Choosing operators to bound an observable: 5 electrons in 5 orbitals of the cyclohexadienyl radical with its C4–H10 bond stretched to 1.55 Å

The cyclohexadienyl radical (C₆H₇, SMILES C1=C[CH]C=CC1, with its heavy atoms numbered from the left), with its C4–H10 bond stretched from 1.08 to 1.55 Å. Bond lengths in Å: C4–C5 1.36. We keep 5 electrons in 5 localized ROHF/6-31G orbitals of the doublet, and freeze the other 38. Filled in the mean field: 1 = σ(C4–H10), 2 = π(C4–C5). Half filled: 3 = p(C1) − p(C3) + p(C5). Empty: 4 = π*(C4–C5), 5 = σ*(C4–H10).

Let a_p and b_p remove an up and a down electron from orbital p, and E_pq = a_p†a_q + b_p†b_q. Then H = Σ h_pq E_pq + ½ Σ (pq|rs) (E_pq E_rs − δ_qr E_ps) is defined by these rounded integrals, with h_pq = h_qp and (pq|rs) = (qp|rs) = (rs|pq). Any others are set to zero. That can drop small repulsion integrals, apart from their mean field, which we add to h. With that and the rounding, this H is only a model of the active space. Energies are in millihartree.
h11 = −1919, h22 = −1733, h33 = −1215, h44 = −1392, h55 = −1516, h15 = −212, h23 = −12, h24 = −223, h34 = 40
(11|11) = 551, (11|22) = 330, (11|33) = 218, (11|44) = 349, (11|55) = 546, (22|22) = 416, (22|33) = 291, (22|44) = 431, (22|55) = 348, (33|33) = 338, (33|44) = 301, (33|55) = 225, (44|44) = 468, (44|55) = 372, (55|55) = 580
(12|12) = 14, (14|14) = 19, (15|15) = 164, (23|23) = 57, (24|24) = 111, (25|25) = 12, (34|34) = 57, (45|45) = 18
(11|15) = 3, (11|23) = 6, (11|24) = 93, (11|34) = −3, (22|15) = 89, (22|23) = 33, (22|24) = 40, (22|34) = −30, (33|15) = 42, (33|23) = −34, (33|24) = −15, (33|34) = 33, (44|15) = 104, (44|23) = 37, (44|24) = 41, (44|34) = −36, (55|15) = 9, (55|23) = 7, (55|24) = 103, (55|34) = −3
(12|14) = 15, (12|25) = 12, (12|45) = 14, (14|25) = 13, (14|45) = 17, (15|23) = 2, (15|24) = 44, (23|24) = −26, (23|34) = −53, (24|34) = 28, (25|45) = 14

E₀ is the lowest energy of this finite-basis H for 5 electrons with total spin 1/2. ⟨H⟩ is linear in the moments γ_pq = ⟨E_pq⟩ and Γ(pq|rs) = ⟨E_pq E_rs⟩ − δ_qr γ_ps, the spin-free one- and two-electron reduced density matrices (RDMs). As H is real, we can take the state to be real, with γ_pq = γ_qp and Γ(pq|rs) = Γ(rs|pq) = Γ(qp|sr). Minimizing ⟨H⟩ over all values of the moments that meet a chosen set of necessary conditions is a semidefinite program, and gives a lower bound (the variational 2-RDM method, or bootstrap).

Our operators are the excitations E_pq, the triplet excitations M_pq = √6 b_p†a_q, the singlet pairs S_pq = b_q a_p + b_p a_q, the triplet pairs T_pq = √6 a_q a_p, the hole pairs S† and T†, and c_p = √2 a_p and c†. The square roots only clear fractions. Averaging a state over all directions of its spin leaves γ and Γ unchanged, so we always do so, for trial states too. Then γ and Γ determine the averages of our operators' products. Normal ordering gives
⟨E_pq†E_rs⟩ = δ_pr γ_qs + Γ(qp|rs)
⟨M_pq†M_rs⟩ = 3δ_pr γ_qs − Γ(qp|rs) − 2Γ(qs|rp)
⟨S_pq†S_rs⟩ = Γ(pr|qs) + Γ(ps|qr)
For holes, add 2δ_pq w_rs + 2δ_rs w_pq − δ_ps w_rq − δ_rq w_ps to each Γ(pq|rs), where w = δ − γ.

The N-representability conditions that we impose are:
- Sum rules, two for the number of electrons and one for the total spin: Σ γ_pp = 5, Σ_r Γ(pq|rr) = 4γ_pq and Σ Γ(pq|qp) = −4.
- Box bounds: 0 ≤ γ_pp ≤ 2, 0 ≤ Γ(pp|qq) ≤ 4, and any other γ is within ±1 and Γ within ±2.
- ⟨A†A⟩ ≥ 0 for each single operator A above.
- The square O†O has ⟨O†O⟩ ≥ 0 for every real combination O of the operators in a chosen basis, so that their moment matrix ⟨A†B⟩ is positive semidefinite. It has a block for each type of operator, and the constant 1 counts as type E. Complete blocks give the P (S, T), Q (S†, T†) and G (E, M) conditions.

This H is small enough to diagonalize, so we do that first. To make a trial state, we take the main kets of the exact lowest state, and optimize and round their amplitudes. This trial state, which we don't normalize, gives an upper bound. In its kets, pq creates the singlet pair a_p†b_q† + a_q†b_p†, pp creates a_p†b_p†, and a lone p creates a_p†.
ψ = 100|11 22 3⟩ − 17|22 55 3⟩ − 14|11 34 2⟩ − 14|11 44 3⟩ − 7|11 24 3⟩ − 4|11 33 4⟩ + 4|11 44 2⟩ + 3|12 45 3⟩ + 3|44 55 3⟩ − 2|11 22 4⟩ − 2|23 55 4⟩ − |15 24 3⟩
Its energy is U ≈ −5359.756, and its correlation energy, counted from its first ket, is 61. The orbitals hold 1.94, 1.93, 1.00, 0.07 and 0.06 electrons. By the gap we mean U minus the lower bound, and by a gain or loss a rise or fall of the lower bound. We also solve with complete blocks beforehand, and use that bound and E₀ to judge our progress and decide when to stop.

We want to bound X = γ44 in the lowest state with this number and spin. It is the number of electrons in orbital 4, and is 0.075 in ψ. That lowest state has ⟨H⟩ ≤ U, so we add that to the conditions, and find the least and the greatest X that they allow. We start from the 68 operators that come nearest to annihilating ψ, add 8 by a greedy search for the energy's bound, and drop 24 that add little to it. That gives this basis:
Block E: all but the constant, E11, E22, E31, E32, E33, E34, E41, E43, E52 and E53
Block M: M12, M14, M21, M22, M23, M24, M25, M34, M44, M45, M52, M54, M55
Block S: all but S13 and S35
Block S†: all but S34†, S35†, S44† and S45†

We first find the interval that complete blocks allow, so that we can stop if ours gets nearly as narrow. At each step we look for single operators or groups of up to three that would rule out the solution at either end, and shortlist them by cheap estimates that use ψ. We try each candidate by solving for both ends again, and keep the one that narrows the interval most per operator. Those that we show or work through are picked afterwards: the winner, the best for each end and for the energy, and a sample that favours the better ones. We give each with the lowest eigenvalue that its block would have at each end's solution, and with what it would gain for the energy's own lower bound. The ends are rounded outwards, and their rises and falls follow from the rounded ends. Choices are made before rounding, and ties or very near ties are broken arbitrarily. Gains, losses and computed bounds follow from the rounded gaps, so a very small gain or loss shows as zero. Moments, matrix entries, weights and other diagnostics are each rounded from unrounded values, so they can disagree in the last digits, or show as zero when small. Numbers are computed in floating point unless they are called proved. Proved bounds are also rounded outwards, and the proof rounds U up. By the minimizer we mean the optimal moments, taken near their analytic centre if they aren't unique.

Step 1. Now 0.006 ≤ X ≤ 0.545, and the gap is 51.5. We try 26 candidates, and show 5.
The solution with the greatest X has γ24 = −0.41 (0.00 in ψ; coefficient −446 in ⟨H⟩, counting every term with this moment) and Γ(23|34) = 0.84 (0.23 in ψ; coefficient −106 in ⟨H⟩). For A = M34, B = M32 and C = M44,
⟨A†A⟩ = 3γ44 − 2Γ(33|44) − Γ(34|43) = 0.89
⟨A†B⟩ = 3γ24 − Γ(23|34) − 2Γ(24|33) = −1.42, ⟨B†B⟩ = 3γ22 − 2Γ(22|33) − Γ(23|32) = 2.55
⟨A†C⟩ = −3Γ(34|44) = 0.13, ⟨B†C⟩ = −Γ(23|44) − 2Γ(24|43) = 0.73, ⟨C†C⟩ = 3γ44 − 3Γ(44|44) = 0.88
So O = A + 0.7B − 0.6C has ⟨O†O⟩ = −0.30, against 1.2 in ψ.
add | eigenvalue at the least X | at the greatest | rise of the least X | fall of the greatest | gain for the energy
E22, E33 | −0.044 | −1.0 | 0.002 | 0.149 | 12.0
E32 | −0.0055 | −0.37 | 0.000 | 0.016 | 0.5
M13 | −0.017 | −0.33 | 0.000 | 0.000 | 0.0
M32 | −0.024 | −0.33 | 0.002 | 0.011 | 6.9
S34† | −0.027 | −0.83 | 0.001 | 0.097 | 12.4
We keep S34†.

Step 2. Now 0.007 ≤ X ≤ 0.448, and the gap is 39.1. We try 26 candidates, and show 10.
The solution with the greatest X has Γ(15|33) = 0.51 (0.00 in ψ; coefficient 84 in ⟨H⟩), γ11 = 1.83, γ33 = 0.93, γ55 = 0.17, Γ(15|15) = −0.46, Γ(15|51) = 0.00 and Γ(33|33) = 0.07. For O = E15 − 0.5 E33 + 0.4 E51,
⟨O†O⟩ = [γ55 + Γ(15|51)] + 0.25[γ33 + Γ(33|33)] + 0.16[γ11 + Γ(15|51)] − 1.4Γ(15|33) + 0.8Γ(15|15) = 0.17 + 0.25 + 0.29 − 0.71 − 0.37 = −0.37, against 0.36 in ψ.
add | at the least | at the greatest | rise | fall | energy
E11, E22 | −0.034 | −0.36 | 0.003 | 0.136 | 14.9
E11, E33 | −0.068 | −0.56 | 0.003 | 0.129 | 12.0
E22 | −0.00010 | −0.11 | 0.000 | 0.012 | 0.6
E22, E33 | −0.047 | −0.76 | 0.002 | 0.138 | 12.9
E33 | −0.0026 | −0.37 | 0.000 | 0.072 | 4.2
E41 | −0.0035 | −0.15 | 0.000 | 0.023 | 1.6
E52 | −0.0013 | −0.13 | 0.000 | 0.018 | 1.4
M31 | −0.014 | −0.020 | 0.000 | 0.000 | 0.0
M33, M42 | −0.018 | −0.43 | 0.002 | 0.013 | 4.1
S45† | −0.0059 | −0.10 | 0.000 | 0.017 | 2.1
We keep E33.

Step 3. Now 0.007 ≤ X ≤ 0.376, and the gap is 34.9. We try 24 candidates, and show 7.
The solution with the greatest X has Γ(22|22) = 1.45 (1.89 in ψ), Γ(24|24) = −0.64 (−0.27 in ψ; coefficient 111 in ⟨H⟩), γ22 = 1.72, γ44 = 0.38 and Γ(44|44) = 0.30. For O = S22† + 0.4 S44†,
⟨O†O⟩ = [4 − 4γ22 + 2Γ(22|22)] + 0.16[4 − 4γ44 + 2Γ(44|44)] + 1.6Γ(24|24) = 0.02 + 0.49 − 1.02 = −0.51, against 0.26 in ψ.
add | at the least | at the greatest | rise | fall | energy
E11 | −0.056 | −0.27 | 0.003 | 0.057 | 7.8
E22 | −0.037 | −0.37 | 0.002 | 0.066 | 8.7
E52 | −0.0010 | −0.045 | 0.000 | 0.005 | 0.5
M33 | −0.0085 | −0.12 | 0.001 | 0.003 | 1.2
M41 | −0.00052 | −0.039 | 0.000 | 0.003 | 0.3
M42 | −0.0090 | −0.38 | 0.001 | 0.012 | 2.1
S44† | −0.015 | −0.54 | 0.001 | 0.075 | 6.0
We keep S44†, which puts a singlet pair into π*(C4–C5).

Step 4. Now 0.008 ≤ X ≤ 0.301, and the gap is 28.92. We try 24 candidates, and show 7.
The solution with the least X has Γ(15|23) = −0.15 (0.00 in ψ; coefficient 4 in ⟨H⟩) and Γ(22|55) = 0.123 (0.112 in ψ). For A = M25 and B = M31,
⟨A†A⟩ = 3γ55 − 2Γ(22|55) − Γ(25|52) = 0.020
⟨A†B⟩ = −Γ(13|25) − 2Γ(15|23) = 0.300, ⟨B†B⟩ = 3γ11 − 2Γ(11|33) − Γ(13|31) = 2.91
So O = A − 0.1B has ⟨O†O⟩ = −0.011, against 0.045 in ψ.
add | at the least | at the greatest | rise | fall | energy
1 | −0.032 | −0.16 | 0.002 | 0.051 | 7.72
E11 | −0.058 | −0.25 | 0.002 | 0.053 | 7.89
E52 | −0.00084 | −0.034 | 0.000 | 0.004 | 0.61
M15, M42, M51 | −0.052 | −0.39 | 0.001 | 0.006 | 2.85
M31 | −0.015 | −0.11 | 0.000 | 0.000 | 0.00
M33 | −0.0061 | −0.076 | 0.000 | 0.000 | 0.17
T12†, T13†, T14† | −0.016 | 0.069 | 0.000 | 0.000 | 0.00
We keep E11, which counts the electrons in σ(C4–H10).

Step 5. Now 0.010 ≤ X ≤ 0.248, and the gap is 21.03. We try 24 candidates, and show 7.
The solution with the greatest X has Γ(11|44) = 0.40 (0.14 in ψ) and Γ(44|55) = 0.17 (0.01 in ψ). For A = E44, B = E55, C = E11 and D = E22,
⟨A†A⟩ = γ44 + Γ(44|44) = 0.39
⟨A†B⟩ = Γ(44|55) = 0.169, ⟨B†B⟩ = γ55 + Γ(55|55) = 0.18
⟨A†C⟩ = Γ(11|44) = 0.397, ⟨B†C⟩ = Γ(11|55) = 0.000, ⟨C†C⟩ = γ11 + Γ(11|11) = 3.78
⟨A†D⟩ = Γ(22|44) = 0.099, ⟨B†D⟩ = Γ(22|55) = 0.088, ⟨C†D⟩ = Γ(11|22) = 3.50, ⟨D†D⟩ = γ22 + Γ(22|22) = 3.52
So O = A − B − 0.9C + 0.9D has ⟨O†O⟩ = −0.22, against 0.005 in ψ.
add | at the least | at the greatest | rise | fall | energy
E22 | −0.0018 | −0.11 | 0.000 | 0.020 | 1.87
E53 | −0.00018 | −0.028 | 0.000 | 0.004 | 0.21
M15, M42, M51 | −0.046 | −0.30 | 0.001 | 0.023 | 4.70
M32 | −0.0088 | −0.10 | 0.001 | 0.004 | 0.79
M35 | −0.00068 | −0.075 | 0.000 | 0.002 | 0.00
M43 | −0.0057 | −0.13 | 0.001 | 0.008 | 1.72
S45† | −0.0071 | −0.069 | 0.000 | 0.007 | 0.76
We keep E22, which counts the electrons in π(C4–C5).

Step 6. Now 0.010 ≤ X ≤ 0.228, and the gap is 19.16. We try 25 candidates, and show 9.
The solution with the greatest X has Γ(15|15) = −0.40 (−0.33 in ψ; coefficient 164 in ⟨H⟩) and Γ(14|25) = −0.25 (−0.04 in ψ; coefficient 26 in ⟨H⟩). For A = M15, B = M51 and C = M42,
⟨A†A⟩ = 3γ55 − 2Γ(11|55) − Γ(15|51) = 0.256
⟨A†B⟩ = −3Γ(15|15) = 1.21, ⟨B†B⟩ = 3γ11 − 2Γ(11|55) − Γ(15|51) = 5.73
⟨A†C⟩ = −2Γ(14|25) − Γ(15|24) = 0.59, ⟨B†C⟩ = −2Γ(12|45) − Γ(15|42) = 0.05, ⟨C†C⟩ = 3γ22 − 2Γ(22|44) − Γ(24|42) = 5.23
So O = A − 0.2B − 0.1C has ⟨O†O⟩ = −0.063, against 0.038 in ψ.
add | at the least | at the greatest | rise | fall | energy
E52 | −0.0030 | −0.029 | 0.001 | 0.006 | 0.96
E53 | −0.00026 | −0.011 | 0.000 | 0.001 | 0.07
M11 | −0.050 | −0.034 | 0.001 | 0.002 | 2.33
M15, M42, M51 | −0.051 | −0.30 | 0.002 | 0.024 | 5.26
M32 | −0.0088 | −0.044 | 0.002 | 0.002 | 0.60
M33 | −0.013 | −0.045 | 0.001 | 0.001 | 0.79
M33, M42, M51 | −0.038 | −0.14 | 0.005 | 0.008 | 4.81
T15, T23, T24 | −0.0016 | −0.028 | 0.001 | 0.001 | 0.50
T15†, T24†, T34† | −0.0011 | −0.023 | 0.000 | 0.001 | 0.35
We keep M15, M42 and M51.

Step 7. Now 0.012 ≤ X ≤ 0.204, and the gap is 13.90. We try 23 candidates, and show 7.
The solution with the greatest X has Γ(35|53) = −0.077 (−0.03 in ψ; coefficient 0 in ⟨H⟩), Γ(34|55) = 0.029 (0.000 in ψ; coefficient −6 in ⟨H⟩), Γ(33|55) = 0.077, Γ(35|54) = 0.004, Γ(44|55) = 0.06 and Γ(45|54) = −0.03. For O = S35 − 0.6 S45,
⟨O†O⟩ = [Γ(33|55) + Γ(35|53)] + 0.36[Γ(44|55) + Γ(45|54)] − 1.2[Γ(34|55) + Γ(35|54)] = 0.000 + 0.011 − 0.040 = −0.029, against 0.035 in ψ.
add | at the least | at the greatest | rise | fall | energy
E32 | −0.0032 | −0.043 | 0.000 | 0.001 | 0.18
E34 | −0.00087 | −0.0073 | 0.000 | 0.001 | 0.07
M11 | −0.015 | −0.030 | 0.000 | 0.003 | 0.54
M33 | −0.032 | −0.074 | 0.006 | 0.012 | 3.65
S35 | −0.000061 | −0.037 | 0.000 | 0.002 | 0.10
S45† | −0.00014 | −0.028 | 0.000 | 0.000 | 0.06
T15, T24 | −0.0071 | −0.00015 | 0.000 | 0.000 | 0.02
We keep M33.

Step 8. Now 0.018 ≤ X ≤ 0.192, and the gap is 10.25. We try 23 candidates, and show 5.
The solution with the greatest X has Γ(13|25) = 0.29 (0.00 in ψ; coefficient 0 in ⟨H⟩), γ11 = 1.93, γ55 = 0.07, Γ(13|31) = −0.97 and Γ(25|52) = −0.06. For O = E25 − 0.3 E31,
⟨O†O⟩ = [γ55 + Γ(25|52)] + 0.09[γ11 + Γ(13|31)] − 0.6Γ(13|25) = 0.010 + 0.086 − 0.174 = −0.078, against 0.091 in ψ.
add | at the least | at the greatest | rise | fall | energy
E31 | −0.0025 | −0.092 | 0.000 | 0.005 | 0.17
E32 | −0.0047 | −0.093 | 0.000 | 0.004 | 0.46
M32 | −0.011 | −0.062 | 0.000 | 0.002 | 0.21
M35 | −0.0038 | 0 | 0.000 | 0.000 | 0.00
S35 | −0.0058 | −0.065 | 0.000 | 0.002 | 0.18
We keep E31.

Step 9. Now 0.018 ≤ X ≤ 0.187, and the gap is 10.08. We try 25 candidates, and show 10.
The solution with the greatest X has Γ(14|41) = −0.18 (−0.07 in ψ; coefficient 19 in ⟨H⟩). For A = M11 and B = M44,
⟨A†A⟩ = 3γ11 − 3Γ(11|11) = 0
⟨A†B⟩ = −Γ(11|44) − 2Γ(14|41) = 0.046, ⟨B†B⟩ = 3γ44 − 3Γ(44|44) = 0.17
So O = A − 0.3B has ⟨O†O⟩ = −0.012, against 0.022 in ψ.
add | at the least | at the greatest | rise | fall | energy
E32 | −0.0039 | −0.032 | 0.000 | 0.001 | 0.34
E53 | −0.00083 | −0.042 | 0.000 | 0.001 | 0.02
M11 | −0.024 | −0.028 | 0.000 | 0.003 | 0.48
M32 | −0.010 | −0.012 | 0.000 | 0.000 | 0.19
M35 | −0.0017 | 0 | 0.000 | 0.000 | 0.00
M53 | −0.0016 | −0.0070 | 0.000 | 0.000 | 0.00
S35† | −0.00063 | −0.0077 | 0.000 | 0.000 | 0.00
T15, T23, T24 | −0.014 | −0.00083 | 0.000 | 0.000 | 0.07
T15, T24 | −0.014 | 0.0003 | 0.000 | 0.000 | 0.06
T15†, T23† | −0.010 | −0.0012 | 0.000 | 0.000 | 0.01
We keep M11, which flips the spin in σ(C4–H10).

Step 10. Now 0.018 ≤ X ≤ 0.184, and the gap is 9.60. We try 19 candidates, and show 7.
The solution with the greatest X has Γ(14|35) = −0.21 (0.00 in ψ; coefficient 0 in ⟨H⟩) and γ34 = −0.14 (−0.03 in ψ; coefficient 80 in ⟨H⟩). For A = M15, B = M44, C = M43 and D = M51,
⟨A†A⟩ = 3γ55 − 2Γ(11|55) − Γ(15|51) = 0.205
⟨A†B⟩ = −2Γ(14|45) − Γ(15|44) = 0.02, ⟨B†B⟩ = 3γ44 − 3Γ(44|44) = 0.18
⟨A†C⟩ = −2Γ(14|35) − Γ(15|34) = 0.51, ⟨B†C⟩ = 3γ34 − 3Γ(34|44) = −0.38, ⟨C†C⟩ = 3γ33 − 2Γ(33|44) − Γ(34|43) = 2.64
⟨A†D⟩ = −3Γ(15|15) = 1.03, ⟨B†D⟩ = −2Γ(14|45) − Γ(15|44) = 0.02, ⟨C†D⟩ = −2Γ(13|45) − Γ(15|43) = 0.10, ⟨D†D⟩ = 3γ11 − 2Γ(11|55) − Γ(15|51) = 5.78
So O = A − 0.4B − 0.2C − 0.2D has ⟨O†O⟩ = −0.11, against 0.14 in ψ.
add | at the least | at the greatest | rise | fall | energy
E32 | −0.0045 | −0.036 | 0.001 | 0.001 | 0.32
M43 | −0.0063 | −0.14 | 0.001 | 0.002 | 0.44
E34 | −0.0086 | −0.10 | 0.001 | 0.002 | 0.32
E43 | −0.0019 | −0.061 | 0.000 | 0.000 | 0.02
E52 | −0.000055 | −0.0033 | 0.000 | 0.000 | 0.03
M32 | −0.011 | −0.011 | 0.001 | 0.000 | 0.35
S35 | −0.0089 | −0.065 | 0.000 | 0.000 | 0.16
We keep M43.

We have added 12 operators. We stop here, because little is left to gain in this way. A greedy search for the energy's bound, in which we allow larger groups, would have added the constant, E22, E32, E33, M11, M15, M33, M42, M43, M51, S34† and S44† instead.
basis | least X | greatest X | energy's gap
chosen for X | 0.019 | 0.182 | 9.16
chosen for the energy | 0.019 | 0.183 | 8.83
complete | 0.022 | 0.176 | 7.86

For a proof, we bound H + fX from below with our basis, where 1/|f| is about the multiplier of the energy condition at each end. The certificates, rounded to rational numbers and verified in exact arithmetic, prove that in every state with this number and spin:
⟨H⟩ + 500X ≥ −5350.14, so ⟨H⟩ ≤ −5359.75 gives X ≥ 0.019.
⟨H⟩ − 140X ≥ −5385.24, so ⟨H⟩ ≤ −5359.75 gives X ≤ 0.183.
So we have proved 0.019 ≤ X ≤ 0.183 in the lowest state of this H with this number and spin. The exact state from our earlier diagonalization has X ≈ 0.077.